The order of levels in a quartic potential in three dimensions

A particle in three dimensions has H = −∇² + V with V = 9r⁴ + 9r³ + 2r (ħ²/2m = 1). Let E(n, ℓ) be the level with n radial nodes and angular momentum ℓ ≥ 0. Place E(1, 0) among the nodeless levels E(0, ℓ).

Bounds are rounded outwards (lower ones down, upper ones up). Percentages come from the rounded numbers as printed.

Sector ℓ = 0. Here ∇²ψ = ψ″ + 2ψ′/r, with weight r². The harmonic potential V₀ = 25r² has levels eₙ = 5(4n + 3). Since
  V − V₀ + 37/6 = 9r⁴ + 9r³ − 25r² + 2r + 37/6 = (r − 5/6)²(9r² + 24r + 26/3) + (1/12)(r − 4/3)² ≥ 0
min–max gives E(1, 0) ≥ 35 − 37/6 = 173/6.

Take φ = r² e^(−6r) and the orthogonal χ = (r − 7/12)φ. Matrix elements are taken as (g, Hh) = ∫(g′h′ + Vgh). Averaging over the normalized φ², ⟨rⁿ⁺¹⟩/⟨rⁿ⟩ = (n + 7)/12, so ⟨1/r²⟩ = 24/5, ⟨1/r⟩ = 2, ⟨r⟩ = 7/12, ⟨r²⟩ = 7/18, ⟨r³⟩ = 7/24, ⟨r⁴⟩ = 35/144, ⟨r⁵⟩ = 385/1728 and ⟨r⁶⟩ = 385/1728. Then
  (φ, Hφ) = ⟨9r⁴ + 9r³ + 2r + 36 − 24/r + 4/r²⟩ = 35/16 + 21/8 + 7/6 + 36 − 48 + 96/5 = 3163/240
  (φ, Hχ) = ⟨9r⁵ + 15r⁴/4 − 21r³/4 + 2r² + 209r/6 − 51 + 20/r − 7/(3r²)⟩ = 385/192 + 175/192 − 49/32 + 7/9 + 1463/72 − 51 + 40 − 56/5 = 407/1440
  (χ, Hχ) = ⟨9r⁶ − 3r⁵/2 − 119r⁴/16 + 81r³/16 + 101r²/3 − 5567r/72 + 225/4 − 91/(6r) + 49/(36r²)⟩ = 385/192 − 385/1152 − 4165/2304 + 189/128 + 707/54 − 38969/864 + 225/4 − 91/3 + 98/15 = 6833/3840
  ‖χ‖² = ⟨r² − 7r/6 + 49/144⟩ = 7/18 − 49/72 + 49/144 = 7/144
The Ritz values solve (E − 3163/240)(E − 20499/560) = 165649/100800, so E(0, 0) ≤ 41819/1680 − √((9839/840)² + 165649/100800) < 13.11 and E(1, 0) ≤ 41819/1680 + √((9839/840)² + 165649/100800) < 36.68.

Sector ℓ = 1, where ψ = rf(r) times a harmonic and the weight is r⁴. The state f = e^(−a²r²/2) has ⟨rⁿ⁺²⟩/⟨rⁿ⟩ = (n + 5)/(2a²) and ⟨r⟩ = 8/(3√π·a), and kinetic energy 5a²/2. So ⟨H⟩ = 5a²/2 + 315/(4a⁴) + 72/(√π·a³) + 16/(3√π·a), which has a minimum near a = 2.23, and a = 7/3 gives E(0, 1) ≤ 245/18 + 3645/1372 + 1944/(343√π) + 16/(7√π) < 20.76.

Sector ℓ = 3, where ψ = r³f(r) times a harmonic and the weight is r⁸. Here H ≥ inf U with U = V + div W − W² and div W = W′ + 8W/r. For W = 5r,
  div W = 45 and W² = 25r²
  U = 9r⁴ + 9r³ − 25r² + 2r + 45
  U − 233/6 = 9r⁴ + 9r³ − 25r² + 2r + 37/6 = (r − 5/6)²(9r² + 24r + 26/3) + (1/12)(r − 4/3)² ≥ 0
so E(0, 3) ≥ 233/6 > 38.83.

So E(0, 1) < E(1, 0) < E(0, 3), with 28.83 ≤ E(1, 0) ≤ 36.68, a width of 39% of its numerical height above E(0, 0). These bounds don't place E(0, 2). Numerically (uncertified), E(1, 0) ≈ 31.879, E(0, 0) ≈ 11.546, E(0, 1) ≈ 20.540, E(0, 2) ≈ 30.379 and E(0, 3) ≈ 40.921.